Bounds on ground-state correlations in the t–J–V model on the three-leg ladder at n = 5/6

Spin-½ electrons move on an infinite one-dimensional lattice with sites A, B and C in each cell, and the operators c are projected so that no site is doubly occupied. Each cell's bonds, with the far end's cell offset in brackets, are of three types:
  α (legs): A–A(1), C–C(1), with t = 1, J = 0.5
  β (legs): B–B(1), with t = 1, J = 0.5
  γ (rungs): A–B, B–C, with t = 1.5, J = 1.12
Coordination numbers are 3 for A and C, and 4 for B.

  H = Σ_bonds [−t T_ij + V n_i n_j + J(S_i·S_j − (1/4) n_i n_j)],

with T_ij = Σ_σ (c†_iσ c_jσ + h.c.), n_i = n_i↑ + n_i↓ and S_i the spin at i. Here V = 2. There are n = 5/6 electrons per site, or 5/2 per cell, and e is the ground-state energy per site. What can be proved about ⟨S(A0)·S(B0)⟩ and ⟨n(A0) n(B0)⟩ and about other local means, in any ground state averaged over the translations and point symmetries of H? Sites are named by position, so B1 is site B of cell 1.

Bounds and proved ranges are rounded outwards (lower ends down, upper ends up), and a tiny safety margin can shift even round values. Percentages and ratios come from the printed numbers.

Averaging also over spin rotations changes none of the means bounded here. The state's expectation values (moments) have the given density, and obey four more kinds of constraint. Minimizing and maximizing a mean over all symmetric moments that do so is a semidefinite program, whose dual certifies the range.

Positivity: ⟨O†O⟩ ≥ 0 for every O on one bond, and for all linear combinations of the following. Operators are taken from windows: those of radius 0 to 6, counted in bonds, around the site A0 hold 1, 4, 9, 15, 21, 27 and 33 sites. The largest supplies c_i. That of radius 2 supplies S_i; n_i; c†_i c_j; c_i c_j; ñ_i c_j; S_i c_j; S_i S_j. Here a pair i, j is a bond; ñ_i = n_i − 2/3. Adjoints and all spin components are included. These involve 687 moments and give e ≥ 1.074.

Energy: a ground state lies below every trial state. Uncorrelated sites, filled at random, have energy 1813/864. A Fermi sea with one fixed spin direction on each site in a doubled cell (a net spin of 0.08 per site, densities that differ by up to 0.64 on equivalent sites) gives e ≤ 1.385. Matrix-product states of bond dimension 16, 40 and 100 give e ≤ 1.245, 1.236 and 1.234. So the moments' energy is held below 1.234.

Stationarity: ⟨[H, O]⟩ = 0 for every number-conserving O. A search among O of low degree gave seven independent equations with no new moments, raising the bound to 1.075. An example follows. We write S_ij = ½ c†_i σ c_j + h.c. (σ being the Pauli matrices).
O = Σ_σ c†_iσ c_jσ − h.c., with i = B0, j = A0, gives after merging equivalent terms
  −3⟨n(A0)⟩ + 3⟨n(B0)⟩ − 1.5⟨T(A0,C0)⟩ + 1.72⟨n(A0) T(B0,C0)⟩ + 0.75⟨n(B0) T(A0,C0)⟩ + 1.12⟨S(A0)·S(B0,C0)⟩ − 3⟨S(B0)·S(A0,C0)⟩ − ⟨n(A0) T(B0,A1)⟩ − 3.75⟨n(A1) T(A0,B0)⟩ + 4⟨S(A0)·S(B0,A1)⟩ − ⟨S(A1)·S(A0,B0)⟩ + ⟨n(B0) T(A0,B1)⟩ + 3.75⟨n(B1) T(A0,B0)⟩ − 4⟨S(B0)·S(A0,B1)⟩ + ⟨S(B1)·S(A0,B0)⟩ = 0.
Without stationarity, the moments found at the lowest and highest ⟨S(A0)·S(B0)⟩ make it 0.86 and 0.21.

Stability: the state is a ground state of H − μN for some chemical potential μ, so ⟨O†[H − μN, O]⟩ ≥ 0. This is imposed for linear combinations of one-site operators from the window of radius 2. Since μ is unknown, they have to conserve N. For Hermitian O it is the sum rule ⟨[O, [H, O]]⟩ ≥ 0:
  O = n(A0) gives 1.5⟨T(A0,B0)⟩ + 2⟨T(A0,A1)⟩ ≥ 0;
  O = Sᶻ(A0) gives 0.375⟨T(A0,B0)⟩ − (56/75)⟨S(A0)·S(B0)⟩ + 0.5⟨T(A0,A1)⟩ − (2/3)⟨S(A0)·S(A1)⟩ ≥ 0.

The table has the proved ranges as constraints are added, and then as some are weakened again.
constraints | ⟨S(A0)·S(B0)⟩ | ⟨n(A0) n(B0)⟩ | seconds
single bonds and energy | −0.626 to 0.168 | 0.499 to 0.834 | 0.1
positivity and energy | −0.410 to 0.033 | 0.510 to 0.733 | 4
+ stationarity | −0.398 to 0.030 | 0.528 to 0.728 | 4
+ stability | −0.398 to 0.030 | 0.528 to 0.728 | 4
all four, with the mean-field ceiling 1.385 | −0.430 to 0.152 | 0.523 to 0.775 | 3
no energy ceiling | −0.443 to 0.171 | 0.522 to 0.834 | 3
no energy ceiling and no stability | −0.443 to 0.209 | 0.522 to 0.834 | 3
For ⟨S(A0)·S(B0)⟩, stationarity narrows the range by 3.4%. With no ceiling it is 1.4 times as wide, and there stability cuts 5.8% of the range. For ⟨n(A0) n(B0)⟩, stationarity narrows the range by 10%. With no ceiling it is 1.6 times as wide.

With all constraints, the proved ranges are these, beside uncertified values.
mean | bonds apart | proved range | best trial state | mean field
⟨n(A0)⟩ | 0 | 0.794 to 0.972 | 0.906 | 0.948
⟨n(B0)⟩ | 0 | 0.556 to 0.912 | 0.688 | 0.604
⟨T(A0,B0)⟩ | 1 | 0.067 to 0.354 | 0.300 | 0.272
⟨T(A0,A1)⟩ | 1 | −0.095 to 0.394 | 0.098 | 0.000
⟨T(B0,B1)⟩ | 1 | −0.201 to 0.663 | 0.283 | 0.330
⟨S(A0)·S(B0)⟩ | 1 | −0.398 to 0.030 | −0.255 | −0.092
⟨S(A0)·S(A1)⟩ | 1 | −0.447 to 0.187 | −0.190 | −0.224
⟨S(B0)·S(B1)⟩ | 1 | −0.369 to 0.156 | −0.010 | 0.059
⟨S(A0)·S(B1)⟩ | 2 | −0.325 to 0.250 | 0.021 | 0.067
⟨n(A0) n(B0)⟩ | 1 | 0.528 to 0.728 | 0.596 | 0.552
⟨n(A0) n(A1)⟩ | 1 | 0.588 to 0.946 | 0.813 | 0.896
⟨n(B0) n(B1)⟩ | 1 | 0.130 to 0.841 | 0.398 | 0.237
⟨n(A0) n(A2)⟩ | 2 | 0.571 to 0.954 | 0.821 | 0.901
⟨n(A0) n(C0)⟩ | 2 | 0.557 to 0.950 | 0.813 | 0.896
⟨n(B0) n(B2)⟩ | 2 | 0.190 to 0.882 | 0.516 | 0.466
⟨n(A0) n(B1)⟩ | 2 | 0.519 to 0.761 | 0.606 | 0.554

The sign of the spin correlation is left open for ⟨S(A0)·S(B0)⟩, ⟨S(A0)·S(A1)⟩, ⟨S(B0)·S(B1)⟩ and ⟨S(A0)·S(B1)⟩. The ranges exclude none of the mean-field values. The energy itself is known to 18% of the 0.864 gained over the uncorrelated sites: 1.075 ≤ e ≤ 1.234.